Bazley against Temple for masses 1.2, 1 and ∞ and charges −1, −1 and 6

In the 3D continuum (ħ = 1), three particles with masses 1.2, 1 and ∞ and charges −1, −1 and 6 have
H = 5p₁²/12 + p₂²/2 + 1/r₁₂ − 6/r₁₃ − 6/r₂₃.
E is the bottom of the spectrum, with particle 3 fixed.

Final and intermediate bounds are rounded outwards (lower ones down, upper ones up). Gaps come from the printed bounds.

1. Bazley's projection. Without 1/r₁₂ the ground state is exp(−7.2r₁₃ − 6r₂₃), at −21.6 − 18 = −39.6, and the next level is 27/2 higher. That alone gives E ≥ −39.6. The bare ground state has ⟨r₁₂⟩ = 3/14.4 + 3/12 − (3·7.2² + 7·7.2·6 + 3·6²)/(2·13.2³) ≤ 0.3354, so by Cauchy–Schwarz 1/r₁₂ is at least 1/0.3354 times its projector. That lifts this one state and leaves the next level where it is.
E ≥ −39.6 + min(1/0.3354, 27/2) ≥ −36.619. It also shows that H's second level is at least −26.1.

2. Unscreened exponents. For ψ = exp(−7.2r₁₃ − 6r₂₃),
Hψ/ψ = −39.6 + 1/r₁₂.
1/r₁₃ has mean and standard deviation 7.2, and 1/r₂₃ has 6, independently. Particle 2's cloud has the potential 1/r − (6 + 1/r)e^(−12r), and ⟨1/r₁₂²⟩ = ∫k dk/((1 + k²/207.36)(1 + k²/144))².
⟨1/r₁₂⟩ = 7.2·6·(7.2² + 3·7.2·6 + 6²)/13.2³ ≈ 4.08415
⟨1/r₁₂²⟩ = 2·43.2²·87.84/15.84² − 8·43.2⁴·ln(7.2/6)/15.84³ ≈ 28.5147, so Var(1/r₁₂) ≈ 11.834
⟨1/(r₁₂r₁₃)⟩ = 7.2²·6·19.2/13.2² ≈ 34.2744, so their covariance is about 4.8685
⟨1/(r₁₂r₂₃)⟩ = 6²·7.2·20.4/13.2² ≈ 30.3471, so their covariance is about 5.8422
H's mean is −39.6 + 4.08415, between −35.516 and −35.515, so E ≤ −35.515. Its variance, about 11.834, is at most 11.84.
Temple's inequality, mean − variance/(second level − mean), gives E ≥ −35.516 − 11.84/(35.515 − 26.1) ≥ −36.774.

3. Screened exponents. For ψ = exp(−7r₁₃ − 5.6r₂₃),
Hψ/ψ = −10829/300 − 1/(6r₁₃) − 0.4/r₂₃ + 1/r₁₂.
1/r₁₃ has mean and standard deviation 7, and 1/r₂₃ has 5.6, independently.
⟨1/r₁₂⟩ = 7·5.6·(7² + 3·7·5.6 + 5.6²)/12.6³ ≈ 3.87929
⟨1/r₁₂²⟩ = 2·39.2²·80.36/17.64² − 8·39.2⁴·ln(7/5.6)/17.64³ ≈ 25.7469, so Var(1/r₁₂) ≈ 10.698
⟨1/(r₁₂r₁₃)⟩ = 7²·5.6·18.2/12.6² ≈ 31.4568, so their covariance is about 4.3018
⟨1/(r₁₂r₂₃)⟩ = 5.6²·7·19.6/12.6² ≈ 27.1012, so their covariance is about 5.3772
H's mean is −10829/300 − (1/6)·7 − 0.4·5.6 + 3.87929, between −35.625 and −35.624, so E ≤ −35.624. Its variance, about ((1/6)·7)² + (0.4·5.6)² + 10.698 − (1/3)·4.3018 − 0.8·5.3772, is at most 11.35.
Temple's inequality gives E ≥ −35.625 − 11.35/(35.624 − 26.1) ≥ −36.817.

4. Retuned exponents, aimed at Temple's bound. For ψ = exp(−7.1r₁₃ − 5.8r₂₃),
Hψ/ψ = −45389/1200 − 1/(12r₁₃) − 0.2/r₂₃ + 1/r₁₂.
1/r₁₃ has mean and standard deviation 7.1, and 1/r₂₃ has 5.8, independently.
⟨1/r₁₂⟩ = 7.1·5.8·(7.1² + 3·7.1·5.8 + 5.8²)/12.9³ ≈ 3.982205
⟨1/r₁₂²⟩ = 2·41.18²·84.05/16.77² − 8·41.18⁴·ln(7.1/5.8)/16.77³ ≈ 27.11925, so Var(1/r₁₂) ≈ 11.261
⟨1/(r₁₂r₁₃)⟩ = 7.1²·5.8·18.7/12.9² ≈ 32.85541, so their covariance is about 4.5818
⟨1/(r₁₂r₂₃)⟩ = 5.8²·7.1·20/12.9² ≈ 28.70549, so their covariance is about 5.6087
H's mean is −45389/1200 − (1/12)·7.1 − 0.2·5.8 + 3.982205, between −35.594 and −35.593, so E ≤ −35.593. Its variance, about ((1/12)·7.1)² + (0.2·5.8)² + 11.261 − (1/6)·4.5818 − 0.4·5.6087, is at most 9.950.
Temple's inequality gives E ≥ −35.594 − 9.950/(35.593 − 26.1) ≥ −36.643.

Result: −36.619 ≤ E ≤ −35.624. Relative to the trial state's total binding, 35.624, the gaps are 11.2% (no repulsion), 2.8% (Bazley), 3.2% (Temple, unscreened exponents), 3.3% (Temple, screened exponents) and 2.9% (Temple, retuned exponents). A large basis gives −35.689 (uncertified), 0.93 above the lower bound and 0.065 below the upper. By Eckart's inequality, the ground state's weight in exp(−7r₁₃ − 5.6r₂₃) is at least (35.624 − 26.1)/(36.619 − 26.1) ≥ 0.905.

Second case. Three particles with masses 1.2, 1 and ∞ and charges −3/4, −1 and 6 have
H = 5p₁²/12 + p₂²/2 + 3/(4r₁₂) − 9/(2r₁₃) − 6/r₂₃.

1. Bazley's projection. Without 3/(4r₁₂) the ground state is exp(−5.4r₁₃ − 6r₂₃), at −12.15 − 18 = −30.15, and the next level is 9.1125 higher. That alone gives E ≥ −30.15. The bare ground state has ⟨r₁₂⟩ = 3/10.8 + 3/12 − (3·5.4² + 7·5.4·6 + 3·6²)/(2·11.4³) ≤ 0.3853, so by Cauchy–Schwarz 3/(4r₁₂) is at least (3/4)/0.3853 times its projector.
E ≥ −30.15 + min((3/4)/0.3853, 9.1125) ≥ −28.204. It also shows that H's second level is at least −21.038.

2. Unscreened exponents. For ψ = exp(−5.4r₁₃ − 6r₂₃),
Hψ/ψ = −30.15 + 3/(4r₁₂).
1/r₁₃ has mean and standard deviation 5.4, and 1/r₂₃ has 6, independently. Particle 2's cloud has the potential 1/r − (6 + 1/r)e^(−12r), and ⟨1/r₁₂²⟩ = ∫k dk/((1 + k²/116.64)(1 + k²/144))².
⟨1/r₁₂⟩ = 5.4·6·(5.4² + 3·5.4·6 + 6²)/11.4³ ≈ 3.55066
⟨1/r₁₂²⟩ = 2·32.4²·65.16/6.84² − 8·32.4⁴·ln(6/5.4)/6.84³ ≈ 21.5282, so Var(1/r₁₂) ≈ 8.9210
⟨1/(r₁₂r₁₃)⟩ = 5.4²·6·17.4/11.4² ≈ 23.4249, so their covariance is about 4.2513
⟨1/(r₁₂r₂₃)⟩ = 6²·5.4·16.8/11.4² ≈ 25.1302, so their covariance is about 3.8262
H's mean is −30.15 + (3/4)·3.55066, between −27.488 and −27.487, so E ≤ −27.487. Its variance, about (9/16)·8.9210, is at most 5.019.
Temple's inequality, mean − variance/(second level − mean), gives E ≥ −27.488 − 5.019/(27.487 − 21.038) ≥ −28.267.

3. Screened exponents. For ψ = exp(−5r₁₃ − 5.8r₂₃),
Hψ/ψ = −8171/300 − 1/(3r₁₃) − 0.2/r₂₃ + 3/(4r₁₂).
1/r₁₃ has mean and standard deviation 5, and 1/r₂₃ has 5.8, independently.
⟨1/r₁₂⟩ = 5·5.8·(5² + 3·5·5.8 + 5.8²)/10.8³ ≈ 3.352798
⟨1/r₁₂²⟩ = 2·29²·58.64/8.64² − 8·29⁴·ln(5.8/5)/8.64³ ≈ 19.20614, so Var(1/r₁₂) ≈ 7.9649
⟨1/(r₁₂r₁₃)⟩ = 5²·5.8·16.6/10.8² ≈ 20.63615, so their covariance is about 3.8722
⟨1/(r₁₂r₂₃)⟩ = 5.8²·5·15.8/10.8² ≈ 22.78429, so their covariance is about 3.3381
H's mean is −8171/300 − (1/3)·5 − 0.2·5.8 + (3/4)·3.352798, between −27.549 and −27.548, so E ≤ −27.548. Its variance, about ((1/3)·5)² + (0.2·5.8)² + (9/16)·7.9649 − 0.5·3.8722 − 0.3·3.3381, is at most 5.667.
Temple's inequality gives E ≥ −27.549 − 5.667/(27.548 − 21.038) ≥ −28.420.

4. Retuned exponents, aimed at Temple's bound. For ψ = exp(−5.3r₁₃ − 5.9r₂₃),
Hψ/ψ = −34931/1200 − 1/(12r₁₃) − 0.1/r₂₃ + 3/(4r₁₂).
1/r₁₃ has mean and standard deviation 5.3, and 1/r₂₃ has 5.9, independently.
⟨1/r₁₂⟩ = 5.3·5.9·(5.3² + 3·5.3·5.9 + 5.9²)/11.2³ ≈ 3.487952
⟨1/r₁₂²⟩ = 2·31.27²·62.9/6.72² − 8·31.27⁴·ln(5.9/5.3)/6.72³ ≈ 20.77490, so Var(1/r₁₂) ≈ 8.6091
⟨1/(r₁₂r₁₃)⟩ = 5.3²·5.9·17.1/11.2² ≈ 22.59248, so their covariance is about 4.1063
⟨1/(r₁₂r₂₃)⟩ = 5.9²·5.3·16.5/11.2² ≈ 24.26765, so their covariance is about 3.6887
H's mean is −34931/1200 − (1/12)·5.3 − 0.1·5.9 + (3/4)·3.487952, between −27.525 and −27.524, so E ≤ −27.524. Its variance, about ((1/12)·5.3)² + (0.1·5.9)² + (9/16)·8.6091 − 0.125·4.1063 − 0.15·3.6887, is at most 4.320.
Temple's inequality gives E ≥ −27.525 − 4.320/(27.524 − 21.038) ≥ −28.192.

Result: −28.192 ≤ E ≤ −27.548. Relative to the trial state's total binding, 27.548, the gaps are 9.4% (no repulsion), 2.4% (Bazley), 2.6% (Temple, unscreened exponents), 3.2% (Temple, screened exponents) and 2.3% (Temple, retuned exponents). A large basis gives −27.586 (uncertified). By Eckart's inequality, the ground state's weight in exp(−5r₁₃ − 5.8r₂₃) is at least (27.548 − 21.038)/(28.192 − 21.038) ≥ 0.909.

Third case. Three particles with masses 1.2, 1 and ∞ and charges −3/2, −1 and 6 have
H = 5p₁²/12 + p₂²/2 + 3/(2r₁₂) − 9/r₁₃ − 6/r₂₃.

1. Bazley's projection. Without 3/(2r₁₂) the ground state is exp(−10.8r₁₃ − 6r₂₃), at −48.6 − 18 = −66.6, and the next level is 27/2 higher. That alone gives E ≥ −66.6. The bare ground state has ⟨r₁₂⟩ = 3/21.6 + 3/12 − (3·10.8² + 7·10.8·6 + 3·6²)/(2·16.8³) ≤ 0.2928, so by Cauchy–Schwarz 3/(2r₁₂) is at least (3/2)/0.2928 times its projector.
E ≥ −66.6 + min((3/2)/0.2928, 27/2) = −37501/610 ≥ −61.478. It also shows that H's second level is at least −53.1.

2. Unscreened exponents. For ψ = exp(−10.8r₁₃ − 6r₂₃),
Hψ/ψ = −66.6 + 3/(2r₁₂).
1/r₁₃ has mean and standard deviation 10.8, and 1/r₂₃ has 6, independently. Particle 2's cloud has the potential 1/r − (6 + 1/r)e^(−12r), and ⟨1/r₁₂²⟩ = ∫k dk/((1 + k²/466.56)(1 + k²/144))².
⟨1/r₁₂⟩ = 10.8·6·(10.8² + 3·10.8·6 + 6²)/16.8³ ≈ 4.74271
⟨1/r₁₂²⟩ = 2·64.8²·152.64/80.64² − 8·64.8⁴·ln(10.8/6)/80.64³ ≈ 39.0180, so Var(1/r₁₂) ≈ 16.525
⟨1/(r₁₂r₁₃)⟩ = 10.8²·6·22.8/16.8² ≈ 56.5347, so their covariance is about 5.3134
⟨1/(r₁₂r₂₃)⟩ = 6²·10.8·27.6/16.8² ≈ 38.0204, so their covariance is about 9.5641
H's mean is −66.6 + (3/2)·4.74271, between −59.486 and −59.485, so E ≤ −59.485. Its variance, about (9/4)·16.525, is at most 37.19.
Temple's inequality, mean − variance/(second level − mean), gives E ≥ −59.486 − 37.19/(59.485 − 53.1) ≥ −65.311.

3. Screened exponents. For ψ = exp(−10.6r₁₃ − 5r₂₃),
Hψ/ψ = −3559/60 − 1/(6r₁₃) − 1/r₂₃ + 3/(2r₁₂).
1/r₁₃ has mean and standard deviation 10.6, and 1/r₂₃ has 5, independently.
⟨1/r₁₂⟩ = 10.6·5·(10.6² + 3·10.6·5 + 5²)/15.6³ ≈ 4.137344
⟨1/r₁₂²⟩ = 2·53²·137.36/87.36² − 8·53⁴·ln(10.6/5)/87.36³ ≈ 29.97164, so Var(1/r₁₂) ≈ 12.854
⟨1/(r₁₂r₁₃)⟩ = 10.6²·5·20.6/15.6² ≈ 47.55539, so their covariance is about 3.6995
⟨1/(r₁₂r₂₃)⟩ = 5²·10.6·26.2/15.6² ≈ 28.52975, so their covariance is about 7.8430
H's mean is −3559/60 − (1/6)·10.6 − 5 + (3/2)·4.137344, between −59.878 and −59.877, so E ≤ −59.877. Its variance, about ((1/6)·10.6)² + (5)² + (9/4)·12.854 − 0.5·3.6995 − 3·7.8430, is at most 31.67.
Temple's inequality gives E ≥ −59.878 − 31.67/(59.877 − 53.1) ≥ −64.552.

4. Retuned exponents, aimed at Temple's bound. For ψ = exp(−10.73r₁₃ − 5.4r₂₃),
Hψ/ψ = −1501249/24000 − 7/(120r₁₃) − 0.6/r₂₃ + 3/(2r₁₂).
1/r₁₃ has mean and standard deviation 10.73, and 1/r₂₃ has 5.4, independently.
⟨1/r₁₂⟩ = 10.73·5.4·(10.73² + 3·10.73·5.4 + 5.4²)/16.13³ ≈ 4.392177
⟨1/r₁₂²⟩ = 2·57.942²·144.2929/85.9729² − 8·57.942⁴·ln(10.73/5.4)/85.9729³ ≈ 33.64656, so Var(1/r₁₂) ≈ 14.355
⟨1/(r₁₂r₁₃)⟩ = 10.73²·5.4·21.53/16.13² ≈ 51.44800, so their covariance is about 4.3199
⟨1/(r₁₂r₂₃)⟩ = 5.4²·10.73·26.86/16.13² ≈ 32.30164, so their covariance is about 8.5839
H's mean is −1501249/24000 − (7/120)·10.73 − 0.6·5.4 + (3/2)·4.392177, between −59.830 and −59.829, so E ≤ −59.829. Its variance, about ((7/120)·10.73)² + (0.6·5.4)² + (9/4)·14.355 − 0.175·4.3199 − 1.8·8.5839, is at most 26.99.
Temple's inequality gives E ≥ −59.830 − 26.99/(59.829 − 53.1) ≥ −63.841.

Result: −61.478 ≤ E ≤ −59.877. Relative to the trial state's total binding, 59.877, the gaps are 11.2% (no repulsion), 2.7% (Bazley), 9.1% (Temple, unscreened exponents), 7.8% (Temple, screened exponents) and 6.6% (Temple, retuned exponents). A large basis gives −59.981 (uncertified). By Eckart's inequality, the ground state's weight in exp(−10.6r₁₃ − 5r₂₃) is at least (59.877 − 53.1)/(61.478 − 53.1) ≥ 0.80.